Weighted clusters for the transverse-field Ising antiferromagnet on a six-coordinated tetragonal net, J = (1, 0.3), h = 0.5

Spins 1/2 with Pauli matrices X, Y, Z sit on an infinite six-coordinated tetragonal net. Its 3D cell has two sites (A1, A2), and A1(0,0,1) is A1 shifted by (0,0,1) cells. Each cell's six bonds form two symmetry classes:
class 1, J₁ = 1: A1–A1(0,0,1), A2–A2(0,1,0) (making chains)
class 2, J₂ = 0.3: A1–A2, A1–A2(1,0,0), A1–A2(0,0,−1), A1–A2(1,−1,0) (making a connected net)
H = Σ J ZᵢZⱼ − h Σ Xᵢ counts each bond once, with h = 0.5. Bound the ground-state energy per site, e.

Bounds are rounded outwards (lower ones down, upper ones up). Unless stated otherwise, gaps and percentages come from the printed numbers.

Let z₁, z₂ be the means of ⟨ZZ⟩ over each class and x that of ⟨X⟩ over the sites. Then e = z₁ + 0.6 z₂ − 0.5 x. A site's X term anticommutes with its half of its bonds, of norm 1.6. Their squares add, so e ≥ −√(0.5² + 1.6²) ≥ −1.6764.

Any state bounds e from above. These repeat a unit along the given cell vectors, perhaps with commuting or disjoint gates on top, so that interval arithmetic can evaluate them on the infinite lattice.
optimized unit | repeated by | e ≤
eight unentangled spins | (1,0,0) (0,2,0) (0,0,2) | −1.0677
eight spins with 24 commuting gates exp(−iθSᶻSᶻ), one a bond, in local axes | (1,0,0) (0,2,0) (0,0,2) | −1.0690
one 12-site and two 6-site clusters | (2,−2,0) (1,1,2) (0,1,−2) | −1.0677
one 12-site and two 6-site clusters joined by five 4-site gates | (2,−2,0) (1,1,2) (0,1,−2) | −1.0679

For Anderson's cluster bound, spread one cell's total couplings, 2 for z₁, 1.2 for z₂ and −1 for x, over the matching terms in a cluster, to make an operator W. Averaged over its symmetry copies, ⟨W⟩ = 2e in the ground state, so e ≥ λ/2 for its lowest eigenvalue λ. The weights can be tuned, and other terms added with weights that cancel over equivalent places, since neither changes that average. These are six of 50 clusters tried with tuned weights, each the best trade-off of bound and simplicity in its size range, except V, picked as a weaker contrast:
I, A1 with two of its six neighbours and two further sites: A1, A2(1,0,0), A2(1,−1,0), A2(1,1,0), A2(1,−2,0)
II, A1 with four of its six neighbours and two further sites: A1, A2, A2(0,0,−1), A1(0,0,1), A1(0,0,−1), A1(0,0,2), A1(0,0,−2)
III, a class-1 bond with five of its nine neighbours and two further sites: A1, A1(0,0,1), A2, A2(0,0,1), A2(0,0,−1), A1(0,0,−1), A1(0,0,2), A1(0,0,−2), A1(0,0,3)
IV, A1 with its six neighbours and four further sites: A1, A2, A2(0,0,−1), A1(0,0,1), A1(0,0,−1), A2(1,0,0), A2(1,−1,0), A2(0,0,1), A2(0,0,−2), A1(0,0,2), A1(0,0,−2)
V, A1 with its six neighbours and four further sites: A1, A2, A2(0,0,−1), A1(0,0,1), A1(0,0,−1), A2(1,0,0), A2(1,−1,0), A1(0,1,0), A1(0,−1,0), A2(1,1,0), A2(1,−2,0)
VI, a class-1 bond with its nine neighbours and two further sites: A1, A1(0,0,1), A2, A2(0,0,1), A2(0,0,−1), A1(0,0,−1), A1(0,0,2), A1(0,0,−2), A1(0,0,3), A2(1,0,0), A2(1,−1,0), A2(1,0,1), A2(1,−1,1)

The table has certified lower bounds on e, with the number of free weights in brackets. The gap is from a row's best bound to the best trial state's energy, relative to that energy's magnitude, 1.0690.
cluster | sites | bonds by class | equal weights | tuned weights | added pair terms | added three-site terms | gap | seconds
I | 5 | 3+2 | −1.1580 | −1.0782 (3) | −1.0752 (5) | −1.0750 (7) | 0.56% | <0.1
II | 7 | 4+4 | −1.1822 | −1.0729 (5) | −1.0716 (15) | −1.0715 (47) | 0.23% | 0.4
III | 9 | 5+6 | −1.1997 | −1.0709 (8) | −1.0703 (31) | −1.0703 (149) | 0.12% | 25
IV | 11 | 5+10 | −1.2227 | −1.0716 (11) | −1.0714 (38) | −1.0713 (161) | 0.22% | 50
V | 11 | 5+10 | −1.2156 | −1.0748 (11) | −1.0747 (38) | −1.0746 (108) | 0.52% | 46
VI | 13 | 7+10 | −1.1823 | −1.0709 (11) | −1.0702 (50) | not run | 0.11% | 59
On VI, tuned weights close 98% of the gap from −1.1823 and added pair terms 0.62%. The 9 sites of III beat the 11 of V by 0.0043.

Number the sites of II from 1 to 7. Each row's terms share its weight evenly.
for | terms | equal weight | mean in a ground state of that W | tuned weight
z₁ | 1–4, 1–5 | 1 | −0.957 | 1.705
z₁ | 4–6, 5–7 | 1 | −0.942 | 0.295
z₂ | 1–2, 1–3 | 0.6 | −0.011 | 0.601
z₂ | 2–4, 3–5 | 0.6 | −0.015 | 0.599
x | 1 | −1/7 | 0.190 | −0.428
x | 2, 3 | −2/7 | 0.995 | −0.001
x | 4, 5 | −2/7 | 0.183 | −0.504
x | 6, 7 | −2/7 | 0.300 | −0.067
Equal weights let x be 0.183 on site 4 but 0.995 on the equivalent site 2. Tuning gives these two terms the weights −0.25 and −0.00050, and both means become 0.309 in a mixture of the tuned W's lowest states. With these rounded weights, interval Cholesky factorization proves W ≥ −2.1457, so e ≥ −1.0729.

That optimum still tells apart operators that the lattice makes equivalent. Added terms equalize the sets (a) and (b) in turn, each the best of up to four tried, using two of the ten further free weights.
set | added terms | mean just before its turn | weight
(a) | Z₃Z₄, Z₂Z₅ | −0.026 | −0.056
(a) | Z₂Z₆, Z₃Z₇ | 0.012 | 0.056
(b) | Y₁Y₄, Y₁Y₅ | 0.095 | 0.043
(b) | Y₄Y₆, Y₅Y₇ | 0.066 | −0.043
The eight earlier weights are now 1.773, 0.227, 0.544, 0.656, −0.453, 0, −0.503, −0.044. With this rounding, W ≥ −2.1436, so e ≥ −1.0718, a gain of 0.0011. With unrounded weights, the two steps bring 70% and 30% of the gain. The table's −1.0716 comes from a separate certificate, with all 15 free weights tuned to seven decimals.

The best lower bound is the table's entry for VI with added pair terms, whose certificate isn't printed. So −1.0702 ≤ e ≤ −1.0690. Diagonalizing 16 sites with periods (1,1,−1) (1,0,2) (1,−2,0) gives an uncertified −1.0637, which the upper bound rules out for the infinite lattice.

Retuning cluster III, without added terms, at other values of h gives these bounds, beside its uncertified means:
h | e ≥ | z₁ | z₂ | x
0.1 | −1.0028 | −1.00 | −0.001 | 0.06
0.3 | −1.0250 | −0.97 | −0.01 | 0.17
0.7 | −1.1448 | −0.80 | −0.05 | 0.45
0.9 | −1.2519 | −0.64 | −0.09 | 0.62
1.3 | −1.5474 | −0.40 | −0.13 | 0.82
Used as a trial state at another h, the original ground state has energy e + (−x)(h − 0.5), which can't be below that row's bound. Since e ≤ −1.0690, h = 0.7 gives x ≤ (−1.1448 + 1.0690)/(−0.2) ≤ 0.379 and h = 0.3 gives x ≥ (−1.0250 + 1.0690)/0.2 ≥ 0.220.